⁹⁶Cd in the p3/2–f5/2–p1/2–g9/2 shell model with a surface delta force, spin 2

⁹⁶Cd is modelled as 20 protons and 20 neutrons outside an inert ⁵⁶Ni core, in the finite basis of the orbits 1p3/2, 0f5/2, 1p1/2 and 0g9/2 at ε = 0, 0.8, 1.1 and 3.5 MeV. They interact only through the surface delta force −4πA δ(Ω₁₂), with all radial integrals set to 1 and A = 0.5 MeV for pairs of isospin 0 and 0.4 MeV for isospin 1. Bound E, the lowest of the 547 levels with spin I = 2 and either parity.

Bounds are rounded outwards (lower ones down, upper ones up). Gaps come from the printed numbers, and each set of other percentages is rounded to sum to 100%, counting any unlisted rest.

Some diagonal elements of the interaction V, in MeV:
p1/2–p1/2, J = 0, 1: −0.40, −0.50
p1/2–g9/2, J = 4, 5: −1.00, −0.55 (T = 0) and 0, −0.36 (T = 1)
g9/2–g9/2, J = 0…9: −2.00, −1.29, −0.48, −0.56, −0.25, −0.45, −0.15, −0.50, −0.08, −0.91
Between J = 0 pairs in p3/2, f5/2, p1/2, g9/2, V ≈ [−0.80, −0.98, −0.57, −1.26; −0.98, −1.20, −0.69, −1.55; −0.57, −0.69, −0.40, −0.89; −1.26, −1.55, −0.89, −2.00].

Average over all determinants of protons (p3/2)⁴ (f5/2)⁶ (p1/2)² (g9/2)⁸, neutrons (p3/2)⁴ (f5/2)⁶ (p1/2)² (g9/2)⁸. Pair counts times means of the unrounded V, isospin 0 then 1, are 10·(−0.600) + 18·(−0.267) for p3/2–p3/2, 24·(−0.750) + 72·(−0.200) for p3/2–f5/2, 8·(−0.750) + 24·(−0.200) for p3/2–p1/2, 32·(−0.750) + 96·(−0.200) for p3/2–g9/2, 21·(−0.643) + 45·(−0.240) for f5/2–f5/2, 12·(−0.750) + 36·(−0.200) for f5/2–p1/2, 48·(−0.750) + 144·(−0.200) for f5/2–g9/2, 3·(−0.500) + 3·(−0.400) for p1/2–p1/2, 16·(−0.750) + 48·(−0.200) for p1/2–g9/2 and 35.2·(−0.682) + 84.8·(−0.222) for g9/2–g9/2. With Σε = 70, this centroid, taken without regard to spin, is −199.64.

H is the sum over 780 pairs of V + (ε₁ + ε₂)/39, whose lowest eigenvalues, with their (J, T), are at least −4.304 (0⁺, 1), −3.867 (1⁺, 0), −2.271 (2⁻, 0) and −2.105 (4⁻, 0). So E ≥ 780·(−4.304) ≥ −3357.12.

Minimizing ⟨H⟩ over two-body density matrices that obey necessary conditions gives a lower bound. Coupled to good angular momentum, the matrix has 133 entries, with ⟨I²⟩ = 6 (which fixes the spin only on average). D, Q and G require ⟨O†O⟩ ≥ 0 for O = aa, a†a† and a†a, and T1 and T2 require ⟨O†O + OO†⟩ ≥ 0 for a†a†a† and a†a†a, in blocks labelled by the rank, parity and isospin of O. Where a row's optimum clearly violates a block not yet imposed, one is named.
conditions | blocks, largest size | E ≥ | gap | violated eigenvalue | time
D | 26, 6 | −2361.64 | 42968% | G(1⁺, 0): −43 | 60 ms
DQ | 52, 6 | −213.82 | 182% | G(1⁺, 0): −0.13 | 0.1 s
DG | 58, 9 | −216.17 | 229% | Q(3⁻, 0): −0.23 | 0.2 s
DQG | 84, 9 | −208.06 | 68% | T2(5/2⁺, 1/2): −0.034 | 0.3 s
+T1 | 130, 34 | −208.06 | 68% | T2(5/2⁺, 1/2): −0.034 | 1 s
+T2 | 181, 102 | −207.04 | 47% | – | 17 s
From above, diagonalization in the better parity sector (2,225 states, 6 s) gives −204.66. So −207.04 ≤ E ≤ −204.66 MeV, with the lower bound from the +T2 row, whose own certificate isn't printed. Gaps to that upper bound are shares of 5.02 MeV, the trial state's gain below the centroid.

In the trial state, the DQG certificate's squares make up its gap of 3.40 MeV (G 83%, Q 17%). Of its 32 G blocks, these matter most. Listed, from unrounded values, are the lowest eigenvalue at the DQ optimum, the MeV lost if the block is dropped, its squares' value in the trial state, and the main transitions in its leading square.
block | eigenvalue | loss | value | transitions
(0⁺, 1) | 0.05 | 0.68 | 0.004 | 47% g9/2→g9/2, 24% p3/2→p3/2, 20% f5/2→f5/2
(3⁻, 0) | −0.10 | 0.17 | 0.23 | 68% g9/2→p3/2, 19% p3/2→g9/2, 10% g9/2→f5/2
(1⁺, 0) | −0.13 | 0.11 | 0.13 | 86% f5/2→f5/2, 9% p3/2→p3/2
(5⁺, 0) | −0.10 | 0.11 | 1.08 | 90% g9/2→g9/2, 10% f5/2→f5/2
(5⁻, 0) | −0.12 | 0.076 | 0.23 | 40% g9/2→p1/2, 19% p1/2→g9/2, 16% g9/2→p3/2
(3⁺, 0) | −0.11 | 0.069 | 0.50 | 49% g9/2→g9/2, 17% f5/2→p3/2, 15% p3/2→p3/2
(1⁺, 1) | −0.09 | 0.043 | 0.20 | 38% g9/2→g9/2, 22% f5/2→f5/2, 13% f5/2→p3/2
(7⁻, 0) | −0.10 | 0.023 | 0.11 | 76% g9/2→f5/2, 24% f5/2→g9/2

The orbits' occupations (uncertified), and the number of pairs in the fullest J = 0 isotriplet:
optimum | p3/2 | f5/2 | p1/2 | g9/2 | pairs
DQ | 7.65 | 11.41 | 3.75 | 17.20 | 6.65
DQG | 7.74 | 11.51 | 3.76 | 16.99 | 4.21
+T1 | 7.74 | 11.51 | 3.76 | 16.99 | 4.21
+T2 | 7.75 | 11.56 | 3.78 | 16.91 | 4.03
diagonalization | 7.85 | 11.72 | 3.85 | 16.57 | 3.24

With ⟨H⟩ ≤ −204.65 (just above the upper bound) added, the last rung proves that the lowest state has, on average, 6.73 to 8.00 nucleons in p3/2, 10.22 to 12.00 in f5/2, 2.67 to 4.00 in p1/2 and 16.00 to 18.57 in g9/2.